How strongly can electrons and light ions of charge 2 bind?

Electrons of charge −1 and principal masses 1, 1 and 5 neutralize ions of charge 2 and principal masses 10, 10 and 100, in three dimensions, with Coulomb forces, in Hartree units. Both are fermions, whose numbers of flavours (spins and valleys, electrons first) are (4, 2), (6, 1), (6, 8), (8, 1) or (12, 1). We bound e, the least energy per ion over all numbers of particles.

The ratios of lower to upper bounds come from the printed numbers, and are rounded up.

Freeze one species, and let the other, with ν flavours and density ρ, move among them. By the Lieb–Thirring inequality its kinetic energy is at least K∫ρ^(5/3), with K = 0.3(6π²/(1.456ν))^(2/3)/m, where the geometric mean mass m is 1.71 for electrons and 21.55 for ions. Each step is rounded to the safe side.

Baxter's inequality bounds the whole Coulomb energy by −pΣ1/Dᵢ, Dᵢ being a moving particle's distance to the nearest frozen one, and p = 5 for electrons or 8 for ions. Add and subtract μ for each moving particle. Minimizing over ρ, the well (p/r − μ)₊ around each frozen particle costs at most w/√μ, with w = (π²/2)(0.6/K)^(3/2)p³. So e ≥ −2μ − w/√μ for electrons, and −μ − 2w/√μ for ions.

Flavours | (4, 2) | (6, 1) | (6, 8) | (8, 1) | (12, 1)
electrons move: K | 0.8234 | 0.6283 | 0.6283 | 0.5187 | 0.3958
w | 383.7 | 575.7 | 575.7 | 767.5 | 1152
best μ | 21.0 | 27.5 | 27.5 | 33.3 | 43.6
e ≥ | −126 | −165 | −165 | −200 | −262
ions move: K | 0.1037 | 0.1646 | 0.04115 | 0.1646 | 0.1646
w | 35165 | 17585 | 140674 | 17585 | 17585
best μ | 1070 | 676 | 2700 | 676 | 676
e ≥ | −3221 | −2029 | −8115 | −2029 | −2029

Thomas–Fermi theory keeps the screening. By Teller's theorem its molecules lie above their separate atoms. For an atom of charge z, any screened potential zχ(br)/r with χ(0) = 1 gives E ≥ −1.6π(0.6/K)^(3/2)z^(5/2)I/√b − z²bJ/2, with I = ∫χ^(5/2)dy/√y and J = ∫χ′²dy. The best b turns that into −cz^(7/3)/K.

χ(y) | I, a Beta function | J | c ≤
(1 − y), cut at 1 | B(1/2, 7/2) = 0.9817 | 1 | 2.609
(1 − y)⁸, cut at 1 | B(1/2, 21) = 0.3891 | 64/15 | 2.283
(1 + y)^(−3/2) | B(1/2, 13/4) = 1.022 | 9/16 | 2.212
(1 + y)^(−6) | B(1/2, 29/2) = 0.4695 | 36/13 | 2.241

By the Lieb–Oxford inequality, exchange and correlation gain at most 1.64∫ρ^(4/3). A share x of the kinetic energy caps that at 1.64²/(4xK) for each moving particle (all for unit charge; moving ions have z = 1/2, and 16 times the energy). So e ≥ −a/(1 − x) − s/x, which at best is −(√a + √s)², with the atoms' a = 11.15/K and s = 1.3448/K for electrons, and 14.05/K and 10.7584/K for ions. Finally, split H = (T₁ + θV) + (T₂ + (1 − θ)V) to use both kinetic energies. Bounds −A and −B go with the coupling's square, so e ≥ −θ²A − (1 − θ)²B, or −AB/(A + B) at best.

Flavours | (4, 2) | (6, 1) | (6, 8) | (8, 1) | (12, 1)
electrons move: a | 13.55 | 17.75 | 17.75 | 21.50 | 28.18
s | 1.634 | 2.141 | 2.141 | 2.593 | 3.398
e ≥ | −24.6 | −32.3 | −32.3 | −39.1 | −51.2
ions move: a | 135.5 | 85.36 | 341.5 | 85.36 | 85.36
s | 103.8 | 65.37 | 261.5 | 65.37 | 65.37
e ≥ | −477 | −301 | −1201 | −301 | −301
electrons' θ, by Teller | 0.95 | 0.90 | 0.97 | 0.89 | 0.85
e ≥, both, by Baxter | −122 | −153 | −162 | −183 | −233
e ≥, both, by Teller | −23.4 | −29.2 | −31.5 | −34.7 | −43.8

From above, distant atoms with two electrons in one spherical 1s orbital and the direction-averaged reduced mass 300/241 give e ≤ −3.544. Fermi seas at ion density n give tn^(2/3) − un^(1/3), or −u²/(4t) at best.

Flavours | (4, 2) | (6, 1) | (6, 8) | (8, 1) | (12, 1)
t, kinetic | 3.492 | 2.775 | 2.616 | 2.328 | 1.827
u, exchange | 4.048 | 4.560 | 2.890 | 4.448 | 4.308
e ≤, seas | −1.17 | −1.87 | −0.798 | −2.12 | −2.53
best lower/best upper | 6.61 | 8.24 | 8.89 | 9.80 | 12.4

So the matter is stable, and its binding is known to within a factor that runs from 6.61 to 12.4.